Bounds from closed walks for the mass-imbalanced Hubbard model on the chain at n = 1

Spin-½ electrons move on an infinite one-dimensional lattice. The bonds are j–(j+1). Each site has two bonds.

  H = Σ_bonds [−t↑ T↑_ij − t↓ T↓_ij] + Σ_sites U d_i,

with T↑_ij = c†_i↑ c_j↑ + h.c., T↓_ij = c†_i↓ c_j↓ + h.c., n_i = n_i↑ + n_i↓ and d_i = n_i↑ n_i↓. Here t↑ = 1, t↓ = 0.5 and U = 4. There is n = 1 electron per site, with any magnetization, and e is the ground-state energy per site. What do closed walks prove about e and ⟨d⟩?

Bounds are rounded outwards (lower ones down, upper ones up), and quadrature weights so that they add up to 1. Gaps come from the printed bounds, as does the percentage after “at least”, which is rounded down.

The Langer–Mattis bound. The lattice is bipartite, so averaging over particle–hole conjugation makes every ⟨n_iσ⟩ = ½. Then b_iσ = (2n_i,−σ − 1)c_iσ has {b, b†} = 1 and ⟨{c, b†}⟩ = 0, so c and b obey Pauli's principle as two orbitals would. Since d = (c†b + b†c)/4 + n_σ/2, H is quadratic in them apart from U/4 per site, and a level ε of the spin-up hopping matrix gives the block [[ε, 2/3], [2/3, 0]] for spin up and 0.5 times that for spin down, with U shared in the ratio of the hoppings. Filling the negative levels gives
  e ≥ 1 − avg √(0.5625ε² + 1),
where avg is the mean over that matrix's spectrum. The Fermi sea of the mean hopping in a staggered magnetic field ±Δ has ⟨d_i⟩ = ¼ − m_i², m_i being its staggered shift of ⟨n_i↑⟩. With |U|m² ≥ 2Δm − Δ²/|U|,
  e ≤ 1 + Δ²/4 − avg √(0.5625ε² + Δ²).

The band is ε = −2 cos k. Let w count the walks of j steps to each site. Then Σw², averaged over the start, is M_2j = avg ε^2j.
  From the origin, by j:
    1: 1 on (−1), (1). Σw² = 2.
    2: 2 on (0); 1 on (−2), (2). Σw² = 6.
    3: 3 on (−1), (1); 1 on (−3), (3). Σw² = 20.
    4: 6 on (0); 4 on (−2), (2); 1 on (−4), (4). Σw² = 70.
    5: 10 on (−1), (1); 5 on (−3), (3); 1 on (−5), (5). Σw² = 252.
    6: 20 on (0); 15 on (−2), (2); 6 on (−4), (4); 1 on (−6), (6). Σw² = 924.
So M_2 = 2, M_4 = 6, M_6 = 20, M_8 = 70, M_10 = 252 and M_12 = 924.

In x = ε², the square root has negative even derivatives and positive odd ones. So Gauss's quadrature overestimates its mean, and Radau's, with an extra node at x = 0, underestimates it.
  One Gauss node, at M_2: e ≥ 1 − √(0.5625 × 2 + 1) ≥ −0.4578.
  One Radau node, at M_4/M_2 = 3 with weight M_2²/M_4 = 2/3, and Δ = 1.7: 1 + 0.7225 − (1/3) × 1.7 − (2/3)√(0.5625 × 3 + 2.89) gives e ≤ −0.2705.
More nodes are zeros of the orthogonal polynomials P_(j+1) = εP_j − a_j P_(j−1), with a_j = 2, 1, 1, 1, 1, 1. Each sum is of weight × square root, and its bound is certified from unrounded values.
  Gauss, to M_6: x² − 4x + 2 = 0 at 0.58579 and 3.41421; 0.50000 × 1.15304 + 0.50000 × 1.70895 ≈ 1.43100, so e ≥ −0.4310.
  Radau, to M_8, Δ = 1.7: x² − 5x + 5 = 0 at 1.38197 and 3.61803; 0.20000 × 1.70000 + 0.40000 × 1.91503 + 0.40000 × 2.21927 ≈ 1.99372, so e ≤ −0.2712.
  Gauss, to M_10: x³ − 6x² + 9x − 2 = 0 at 0.26795, 2.00000 and 3.73205; 0.33334 × 1.07272 + 0.33333 × 1.45774 + 0.33333 × 1.76048 ≈ 1.43031, so e ≥ −0.4304.
  Radau, to M_12, Δ = 1.7: x³ − 7x² + 14x − 7 = 0 at 0.75302, 2.44504 and 3.80194; 0.14286 × 1.70000 + 0.28572 × 1.82032 + 0.28571 × 2.06527 + 0.28571 × 2.24245 ≈ 1.99372, so e ≤ −0.2712.
Walks of 16, 24 or 32 steps give −0.4303 ≤ e ≤ −0.2712, in <0.1 s. By Radau's rule the lower formula is at most −0.4302.

Anderson's bound instead spreads one cell of H − μN over equivalent terms of an operator h on the sites 0 1 2 3 4 5, numbered from 1, and takes its lowest level over all particle numbers. The best weights, at μ = 2, round to
  h = −0.08(T↓_12 + T↓_56)/2 − 0.25(T↓_23 + T↓_45)/2 − 0.17 T↓_34 − 0.17(T↑_12 + T↑_56)/2 − 0.5(T↑_23 + T↑_45)/2 − 0.33 T↑_34 + 0.03(d_1 + d_6)/2 + 1.32(d_2 + d_5)/2 + 2.65(d_3 + d_4)/2 − 0.01(n_1 + n_6)/2 − 0.66(n_2 + n_5)/2 − 1.33(n_3 + n_4)/2.
With 0, 1, 2, … electrons the lowest levels are about 0.00, −1.08, −1.67, −2.08, −2.340, −2.358, −2.368, −2.353, −2.330, −2.07, −1.67, −1.07, 0.00. The proved minimum gives e ≥ −2.3684 + 2 = −0.3684.
Below, U varies, and the best bounds' gap is relative to |upper bound|.
U | Langer–Mattis | cluster | upper bound | gap
1 | −0.7537 | −0.7728 | −0.7045 | 7.0%
2 | −0.6121 | −0.5926 | −0.4874 | 22%
4 | −0.4303 | −0.3684 | −0.2712 | 36%
8 | −0.2570 | −0.1984 | −0.1392 | 43%
16 | −0.1372 | −0.1016 | −0.0701 | 45%
The cluster is better at U = 2, 4, 8 and 16. At large U the two formulas tend to −2.25/|U| and −1.125/|U|.

At U = 4, a matrix-product state of bond dimension 100 improves the upper bound to −0.3495, so at least 49% of the gap between the two 32-step bounds lies on the upper side. Thus −0.3684 ≤ e ≤ −0.3495. The lower bound comes from the cluster, as worked above. Since e is concave in U with slope ⟨d⟩, the chord to U = 8 gives ⟨d⟩ ≥ (−0.1984 + 0.3495)/4 ≥ 0.037, and that to U = 2 gives ⟨d⟩ ≤ (−0.3495 + 0.5926)/2 ≤ 0.122. Uncertified, the lower formula's slope is 0.068, and the best trial state has 0.069.